Barta and Temple with polynomials for a linear potential in a ball

(a) A particle in the unit ball, with ψ = 0 on the boundary, has H = −∇² + V with V = 8r (ħ²/2m = 1). E₀ is its lowest energy with angular momentum ℓ = 1. Enclose E₀.
(b) As in (a), with V = 20r.

Bounds are rounded outwards (lower ones down, upper ones up), the second level without V is rounded down, and energy variances are rounded up. Gaps and percentages come from the rounded numbers as printed.

(a) Writing ψ = rYf(r), with Y a spherical harmonic, makes f a radial function in 5 dimensions, with ∇²f = f″ + 4f′/r and weight r⁴.

If f > 0 inside, Barta's inequality gives E₀ ≥ inf U, where U = Hf/f.

For f = (1 − r)(1 − 2r/3) = 1 − 5r/3 + 2r²/3, Hf = 20/(3r) − 20/3 + 8r − 40r²/3 + 16r³/3, and
  r(3 − 2r)(U − 93/4) = 20 − 279r/4 + 141r²/2 − 16r³ = (r − 5/8)²(248/5 − 16r) + (9/10)(r − 5/6)² ≥ 0
so E₀ ≥ 93/4 = 23.25.

Without V the second level of this sector is j² > 59, with j the second zero of the Bessel function of order 3/2. As
  V = 8r ≥ 0
H's second level is E₁ ≥ 59 = ρ. If E₁ ≥ ρ, then (H − E₀)(H − ρ) ≥ 0, so a state of mean energy η < ρ and variance σ² gives Temple's bounds η − σ²/(ρ − η) ≤ E₀ ≤ η.

For f = 1 − r − r²/2 + r³/2, (H − 25)f = 4/r − 20 + 24r + 9r²/2 − 33r³/2 + 4r⁴. Averaging over the normalized measure, ⟨rⁿ⟩ = 5/(n + 5). Then
  ‖f‖² = ⟨1 − 2r + 2r³ − 3r⁴/4 − r⁵/2 + r⁶/4⟩ = 1 − 5/3 + 5/4 − 5/12 − 1/4 + 5/44 = 1/33
  (f, (H − 25)f) = ⟨4/r − 24 + 42r − 15r²/2 − 43r³ + 121r⁴/4 + 13r⁵/2 − 41r⁶/4 + 2r⁷⟩ = 5 − 24 + 35 − 75/14 − 215/8 + 605/36 + 13/4 − 205/44 + 5/6 = −13/5544
  ‖(H − 25)f‖² = ⟨16/r² − 160/r + 592 − 924r + 264r² + 908r³ − 3727r⁴/4 + 87r⁵/2 + 1233r⁶/4 − 132r⁷ + 16r⁸⟩ = 80/3 − 200 + 592 − 770 + 1320/7 + 1135/2 − 18635/36 + 87/4 + 6165/44 − 55 + 80/13 = 4205/36036
so η = 25 + (−13/5544)/(1/33) = 4187/168 and σ² = (4205/36036)/(1/33) − (13/168)² < 3.85. Thus E₀ ≥ 4187/168 − 3.85/(59 − 4187/168) > 24.809.

So 24.809 ≤ E₀ ≤ 24.923, a gap of 0.56% of the kinetic energy (20.2). Numerically (uncertified) E₀ ≈ 24.8842. On the same scale the lower bounds 23.250 and 24.809 miss it by 8.1% and 0.37%, and the upper by 0.19%.

(b) For f = (1 − r)(1 − 2r/3) = 1 − 5r/3 + 2r²/3, Hf = 20/(3r) − 20/3 + 20r − 100r²/3 + 40r³/3, and
  r(3 − 2r)(U − 30) = 20 − 90r + 120r² − 40r³ = (r − 1/2)²(80 − 40r) ≥ 0
so E₀ ≥ 30.

As
  V = 20r ≥ 0
H's second level is E₁ ≥ 59 = ρ.

For f = 1 − r − r²/2 + r³/2, (H − 32)f = 4/r − 27 + 43r − 4r² − 26r³ + 10r⁴. Averaging over the normalized measure, ⟨rⁿ⟩ = 5/(n + 5). Then
  ‖f‖² = ⟨1 − 2r + 2r³ − 3r⁴/4 − r⁵/2 + r⁶/4⟩ = 1 − 5/3 + 5/4 − 5/12 − 1/4 + 5/44 = 1/33
  (f, (H − 32)f) = ⟨4/r − 31 + 68r − 63r²/2 − 57r³ + 119r⁴/2 + r⁵ − 18r⁶ + 5r⁷⟩ = 5 − 31 + 170/3 − 45/2 − 285/8 + 595/18 + 1/2 − 90/11 + 25/12 = −1/792
  ‖(H − 32)f‖² = ⟨16/r² − 216/r + 1073 − 2354r + 1857r² + 1140r³ − 2760r⁴ + 1068r⁵ + 596r⁶ − 520r⁷ + 100r⁸⟩ = 80/3 − 270 + 1073 − 5885/3 + 9285/7 + 1425/2 − 4600/3 + 534 + 2980/11 − 650/3 + 500/13 = 599/2002
so η = 32 + (−1/792)/(1/33) = 767/24 and σ² = (599/2002)/(1/33) − (1/24)² < 9.88. Thus E₀ ≥ 767/24 − 9.88/(59 − 767/24) > 31.59.

So 31.59 ≤ E₀ ≤ 31.96, a gap of 1.8% of the kinetic energy (20.4). Numerically (uncertified) E₀ ≈ 31.772. On the same scale the lower bounds 30.00 and 31.59 miss it by 8.7% and 0.89%, and the upper by 0.92%.